He⁺ in a spherical cavity with a harmonic potential: hypervirial bounds

In atomic units, H = −½∇² − 2/r + ½r² acts in the 3D continuum region r < 1, with ψ = 0 at r = 1. Use moments of the density to locate E, the second level with ℓ = 1, and its force on the wall at r = R = 1, meaning −∂E/∂R at fixed potential. Levels are counted within that sector.

Bounds, including intermediate ones, are rounded outwards (lower ones down, upper ones up). Gaps come from the printed numbers.

With r = x and e = 2E, u = r × (radial function) obeys −u″ + Qu = eu, where Q = 2/x² − 4/x + x². Let ∫u² dx = 1 and w = u′(1)². For g(0) = 0, the commutator with g∂ + ∂g gives ⟨Dg⟩ = g(1)w, where Dg = ½g‴ + 2(e − Q)g′ − Q′g. So
  g = x: w = 2e + 4⟨1/x⟩ − 4⟨x²⟩
  g = x²: w = 4e⟨x⟩ − 4⟨1/x⟩ + 12 − 6⟨x³⟩
  g = x³: w = 6e⟨x²⟩ − 5 + 20⟨x⟩ − 8⟨x⁴⟩
  g = x⁴: w = 8e⟨x³⟩ + 28⟨x²⟩ − 10⟨x⁵⟩
  g = x⁵: w = 10e⟨x⁴⟩ + 14⟨x²⟩ + 36⟨x³⟩ − 12⟨x⁶⟩
  g = x⁶: w = 12e⟨x⁵⟩ + 40⟨x³⟩ + 44⟨x⁴⟩ − 14⟨x⁷⟩
  g = x⁷: w = 14e⟨x⁶⟩ + 81⟨x⁴⟩ + 52⟨x⁵⟩ − 16⟨x⁸⟩
  g = x⁸: w = 16e⟨x⁷⟩ + 140⟨x⁵⟩ + 60⟨x⁶⟩ − 18⟨x⁹⟩
If Dg > 0 inside and g(1) ≤ 0, the two sides have opposite signs, so no level has that e. Dg is linear in e, so checking two energies excludes all between. The windows below are placed knowing the levels, from local-energy bounds.

g = x + x² − 62x³ + 15x⁴ + 672x⁵ − 1494x⁶ + 1209x⁷ − 342x⁸ has g(1) = 0 and
  x·Dg = e(2x + 4x² − 372x³ + 120x⁴ + 6720x⁵ − 17928x⁶ + 16926x⁷ − 5472x⁸) + 322x − 1240x² + 9824x³ − 35574x⁴ + 32689x⁵ + 14838x⁶ − 28584x⁷ + 20916x⁸ − 19344x⁹ + 6156x¹⁰.
At e = 22 that is 366x − 1152x² + 1640x³ − 32934x⁴ + 180529x⁵ − 379578x⁶ + 343788x⁷ − 99468x⁸ − 19344x⁹ + 6156x¹⁰, which stays above 2.9x on 0 < x < 1, coming closest near x = 1.
At e = 30 that is 382x − 1120x² − 1336x³ − 31974x⁴ + 234289x⁵ − 523002x⁶ + 479196x⁷ − 143244x⁸ − 19344x⁹ + 6156x¹⁰, which stays above 2.9x on 0 < x < 1, coming closest near x = 1.
This excludes 22 ≤ e ≤ 30.

g = 2x − 24x² + 253x³ − 1367x⁴ + 3511x⁵ − 4523x⁶ + 2845x⁷ − 697x⁸ has g(1) = 0 and
  x·Dg = e(4x − 96x² + 1518x³ − 10936x⁴ + 35110x⁵ − 54276x⁶ + 39830x⁷ − 11152x⁸) + 104 − 1553x + 5060x² + 10870x³ − 54380x⁴ + 29409x⁵ + 64030x⁶ − 83952x⁷ + 63322x⁸ − 45520x⁹ + 12546x¹⁰.
At e = 34 that is 104 − 1417x + 1796x² + 62482x³ − 426204x⁴ + 1223149x⁵ − 1781354x⁶ + 1270268x⁷ − 315846x⁸ − 45520x⁹ + 12546x¹⁰, which stays above 1.5 on 0 < x < 1, coming closest near x = 0.16.
At e = 36 that is 104 − 1409x + 1604x² + 65518x³ − 448076x⁴ + 1293369x⁵ − 1889906x⁶ + 1349928x⁷ − 338150x⁸ − 45520x⁹ + 12546x¹⁰, which stays above 0.38 on 0 < x < 1, coming closest near x = 0.36.
This excludes 34 ≤ e ≤ 36.

Local-energy bounds show that the second level is the only one between e = 36 and 79, with the next Δ ≈ 57.9 higher. For each degree of g, linear programs extend chains of excluded windows inwards from those two values until the steps become small, each aimed part of the way to the known level and checked exactly. On what is left, any g with g(1) = 1 puts w between the extremes of Dg.
degree | new windows | e ≥ | e ≤ | gap/Δ | w ≥ | w ≤ | seconds
4 | 0 | 36 | 79 | 0.74 | – | – | 0.05
6 | 0 | 36 | 79 | 0.74 | – | – | 0.06
8 | 1 | 36 | 79 | 0.74 | – | – | 0.1
10 | 5 | 47 | 79 | 0.55 | – | – | 0.2
12 | 14 | 49.6 | 51.6 | 0.035 | 107.6 | 111.4 | 0.6
14 | 15 | 50.43 | 50.62 | 0.0033 | 109.13 | 109.50 | 0.8
16 | 14 | 50.492 | 50.505 | 2.2e-4 | 109.254 | 109.280 | 0.9
The best of these give 25.2460 ≤ E ≤ 25.2525, and the force w/(2R³) = w/2 lies between 54.627 and 54.640.

The eigenfunction has e ≈ 50.5, ⟨1/x⟩ ≈ 2.414, ⟨x⟩ ≈ 0.5368 and ⟨x²⟩ ≈ 0.3468 (uncertified), so the first relation reads w ≈ 101.0 + 9.7 − 1.4 ≈ 109.